Free energy of the two-species Widom–Rowlinson gas on a two-dimensional net with coordination 2 and 6

The infinite net has sites A and B in each cell (x,y). The bonds are A–B, A–B(0,−1), B–B(1,0), B–B(0,1) and their translates, where a bare letter means cell 0. Each site is empty (0, with n = 0) or holds a particle a or b (n = 1). cᵢⱼ is 1 for two particles of different species and otherwise 0. The Boltzmann weight has a factor (1 − cᵢⱼ) for each bond and (1/2)^nᵢ for each site. Z sums these weights on a box of N sites with free boundaries. Bound p = lim (ln Z)/N, which is −βf per site.

Bounds are rounded outwards (lower ones down, upper ones up). Gaps and percentages come from the printed numbers.

Give the states 0, a, b independent probabilities (2/3, 1/3, 0) on every site, which breaks no exclusion. By Gibbs–Bogoliubov, p is at least any state's entropy plus its mean log weight, here 0.6365 + (1/3) ln(1/2), so p ≥ 0.4054.

Order the sites by y, then x, then letter, and write the weight as a product of one factor W per site, which depends on that site and on a few earlier ones, its shield. Summing over the last site turns its W into a number R(shield), and so on backwards, so each site multiplies Z by between min R and max R. Moving a positive factor from some sites in one W to their translates in another leaves p unchanged, and can make R more even. Each site is numbered 0, and its shield 1, 2, … is the first k of its list, but always includes those before the semicolon, with which it interacts.
A: B(0,−1); B(−1,0), B(1,−1), B(2,−1), B(−2,0), B(3,−1), B(−3,0), B(4,−1)
B: A, B(−1,0), B(0,−1); B(1,−1), B(2,−1), B(−2,0), B(3,−1), B(−3,0)
Shield states are listed up to permuting the species. States that break an exclusion within the shield cannot occur, and are left out.

With nothing moved, only the sites that interact with site 0 matter.
A: W = (1 − c₀₁) · (1/2)^n₀, so R(0) = 1 + 2×1/2 = 2, R(a) = 1 + 1/2 = 3/2.
B: With the exclusion already obeyed on 1–3, W = (1 − c₀₁)(1 − c₀₂)(1 − c₀₃) · (1/2)^n₀, so R(000) = 1 + 2×1/2 = 2, R(0ab) = R(ab0) = R(aba) = 1, and otherwise R = 3/2.
Hence 3/2 × 1 ≤ e^(2p) ≤ 2 × 2, and 0.202 ≤ p ≤ 0.694.

At k = 1, move factors from 1 of A to 0 of B and 2 of B to 0 of B.
A: W = (1 − c₀₁) · (1/2)^n₀ · (4/3)^n₁, and R = 1 + 2×1/2 = 2 always.
B: With the exclusion already obeyed on 1–3, W = (1 − c₀₁)(1 − c₀₂)(1 − c₀₃) · (1/2)^n₀ · (3/4)^n₀ · (7/9)^(n₀ − n₂), so R(000) = 1 + 2×7/24 = 19/12, R(00a) = R(a00) = R(a0a) = 1 + 7/24 = 31/24, R(0ab) = R(ab0) = R(aba) = 9/7, and otherwise R = 93/56.
Hence 2 × 9/7 ≤ e^(2p) ≤ 2 × 93/56, and 0.472 ≤ p ≤ 0.601.

Next, arbitrary moved factors are optimized for each side separately, the lower one by a local search. The upper bound is then the Markov entropy decomposition, which replaces the entropy per site by that of a site given its shield. Gaps are relative to Δ ≈ 0.527, the midpoint of the best bounds.
k | shield states | p ≥ | p ≤ | gap/Δ | time
1 | 13 | 0.515 | 0.550 | 6.6% | 0.2 s
2 | 16 | 0.516 | 0.550 | 6.5% | 0.2 s
3 | 22 | 0.516 | 0.550 | 6.5% | 0.2 s
4 | 52 | 0.5239 | 0.5298 | 1.1% | 0.3 s
5 | 122 | 0.5268 | 0.5282 | 0.27% | 0.3 s
6 | 288 | 0.5270 | 0.5281 | 0.21% | 0.7 s
7 | 696 | 0.52737 | 0.52761 | 0.046% | 2 s
8 | 1,684 | 0.52738 | 0.52758 | 0.038% | 15 s

Adding B(2,−1) for A and B(1,−1) for B at k = 4 divides the gap by 5.8, while adding B(1,−1) for A at k = 3 doesn't change it to the digits shown. The Bethe approximation, 0.5238, lies 0.68% of Δ below the best lower bound. At k = 6, the upper bound is 0.694 with nothing moved, 0.5771 with one-site factors, 0.5311 with pairs, 0.5282 with triples and 0.5281 with four-site factors, as with all factors.

The local distribution that attains the k = 8 upper bound has, uncertified, ⟨nᵢ⟩ = 0.341, against 0.333 in the product state. With the weight (1/2)^(nᵢ) changed to w^(nᵢ), w = 10/21 gives p ≤ 0.51115 and w = 21/40 gives p ≤ 0.54439. As p is convex in ln w, with slope ⟨nᵢ⟩, chords to p ≥ 0.52738 prove 0.332 ≤ ⟨nᵢ⟩ ≤ 0.349, averaged over sites. For the entropy s = p − ⟨nᵢ⟩ ln(1/2) that means 0.757 ≤ s ≤ 0.770, out of ln 3 = 1.099.